Is there a gap in a qubit chain with the moves 0111 ↔ 1110 and 1001 ↔ 1100?

Each site of an infinite chain has the states |0⟩, |1⟩, and H = Σhᵢ, where hᵢ acts on 4 consecutive sites as P₁ + 2P₂ + (1/2)P₃, with orthogonal projectors on
P₁: 2|0111⟩ − |1110⟩
P₂: |1001⟩ − |1100⟩
P₃: the span of |0001⟩, |0100⟩, |1000⟩
Bound Δ, the infimum of the positive spectrum over all finite defects and domain walls between zero-energy states.

All bounds are rounded outwards (lower ones down, upper ones up). The percentage width comes from the printed bounds, as does the percentage after “at least”, which is rounded down.

The moves conserve the count N(1). Up to period 3, the repeating patterns on which no term acts are 0, 1, 01 and 011.

Upper bounds. H maps a finite defect in such patterns only to other shapes and positions of it, and any positive level among these is at least Δ (z is the Bloch phase per step, tried at ±1). A search of hundreds of defects for low levels gave these examples:
- …000 1 000… cannot move. On it H = 3/2.
- …000 11 000… and …000 1001 000… form a closed class, which stays in place. On it H = [[2,−1], [−1,3]]. Here the lowest level is (5 − √5)/2 ≤ 1.382.
- …111 0 111… only hops, in steps of 3. On it 5H = 5 − 2z − 2z⁻¹. At z = 1 this is 1/5.

On 5 sites, h₁+h₂ splits the strings on which it acts into connected classes:
00001 (and 5 more with this spectrum): 1/2
00111 01110 10011 11001 11100: [[4,−2,0,0,0], [−2,5,0,0,−2], [0,0,5,−5,0], [0,0,−5,10,−5], [0,−2,0,−5,6]]/5, characteristic polynomial x(x − 1)(25x³ − 125x² + 166x − 53), eigenvalues 0, 0.470, 1, 1.48, 3.05
01000 (and 1 more with this spectrum): 1
01001 01100 (and 1 more with this spectrum): [[3,−2], [−2,2]]/2, characteristic polynomial 2x² − 5x + 1, eigenvalues (5 − √17)/4, (5 + √17)/4
01111 11101 (and 1 more with this spectrum): [[4,−2], [−2,1]]/5, eigenvalues 0, 1

On 7 sites, h₁+h₂+h₃+h₄ has these lowest classes:
0000001 (and 11 more with this spectrum): 1/2
0000100 (and 10 more with this spectrum): 1
the 13 strings connected to 0000111: eigenvalues 0.336, 0.439, 0.534, 0.959, …
0001001 0001100 (and 3 more with this spectrum): [[4,−2], [−2,3]]/2, characteristic polynomial 2x² − 7x + 4, eigenvalues (7 − √17)/4, (7 + √17)/4
the 11 strings connected to 0001111: eigenvalues 0.199, 0.345, 0.648, 0.736, …
0010010 0011000 (and 1 more with this spectrum): [[3,−2], [−2,3]]/2, eigenvalues 1/2, 5/2
the 11 strings connected to 0010111: eigenvalues 0.168, 0.371, 0.512, 0.899, …
the 9 strings connected to 0011111: eigenvalues 0.0448, 0.465, 0.757, 1, …
0101001 0101100 (and 1 more with this spectrum): [[3,−2], [−2,2]]/2, characteristic polynomial 2x² − 5x + 1, eigenvalues (5 − √17)/4, (5 + √17)/4
0101111 0111101 1110101 (and 3 more with this spectrum): [[4,−2,0], [−2,5,−2], [0,−2,1]]/5, eigenvalues 0, 3/5, 7/5
1001010 1100010 (and 1 more with this spectrum): [[1,−1], [−1,2]], characteristic polynomial x² − 3x + 1, eigenvalues (3 − √5)/2, (3 + √5)/2

Lower bounds. Let εₘ be the least nonzero level of m consecutive terms with open ends. Terms more than 3 apart commute, so their products are ≥ 0, and ‖h‖ ≤ 2. Squaring the block and adding its translates, as Knabe did, then gives Δ ≥ (mεₘ − 3² × 2)/(m − 3), which no length below makes positive. More flexibly, a semidefinite program makes Σᵢⱼhᵢhⱼ/(m − |i − j|) − γΣhᵢ/m + Y⊗1 − 1⊗Y ≥ 0 on the block, where Y acts on the excited states of m − 1 terms, within each class of strings that they connect. Over all translates Y cancels and only distant products are missing, so H² ≥ γH and Δ ≥ γ.
m | largest matrix | εₘ ≥ | in the class of | unknowns in Y | γ | seconds
4 | 13 | 0.0448 | 0011111 | 101 | 0.0349 | 0.1
5 | 25 | 0.0465 | 00111111 | 342 | 0.126 | 0.3
6 | 39 | 0.0480 | 001111111 | 1151 | 0.171 | 1
7 | 65 | 0.0482 | 0011111111 | 3874 | 0.178 | 11
8 | 119 | 0.0481 | 00111111111 | – | not run | 0.2
9 | 236 | 0.0480 | 001111111111 | – | not run | 0.4

What mattered at m = 6. Each version of that inequality is limited by a worst block state (uncertified), whose products at distance 0, 1, … add up to about the best γ, in units of its energy. With Y = 0 it has 2, 4, 11, 38, 30, 15% of its energy on successive terms, whereas Y forces equal shares.
version | % of its energy in the leading parts of h | products by distance | γ
Y = 0 | P₂: 75, P₁: 25 | 1.750, −1.803, −0.512, 0.315, 0.009, ≈0 | none
no products beyond distance 3 | P₁: 47, P₃: 31, P₂: 22 | 1.057, −0.225, −0.624, −0.103 | 0.105
full | P₁: 63, P₂: 19, P₃: 18 | 1.106, −0.229, −0.513, −0.211, 0.015, 0.003 | 0.171

So 0.178 ≤ Δ ≤ 1/5, a width of 11% of the upper bound. The level ε₉ ≤ 0.0481, with <1, 1, 2, 4, 6, 12, 32, 27, 16% of its energy on successive terms, lies at least 72% below Δ: the ends put it inside the bulk gap.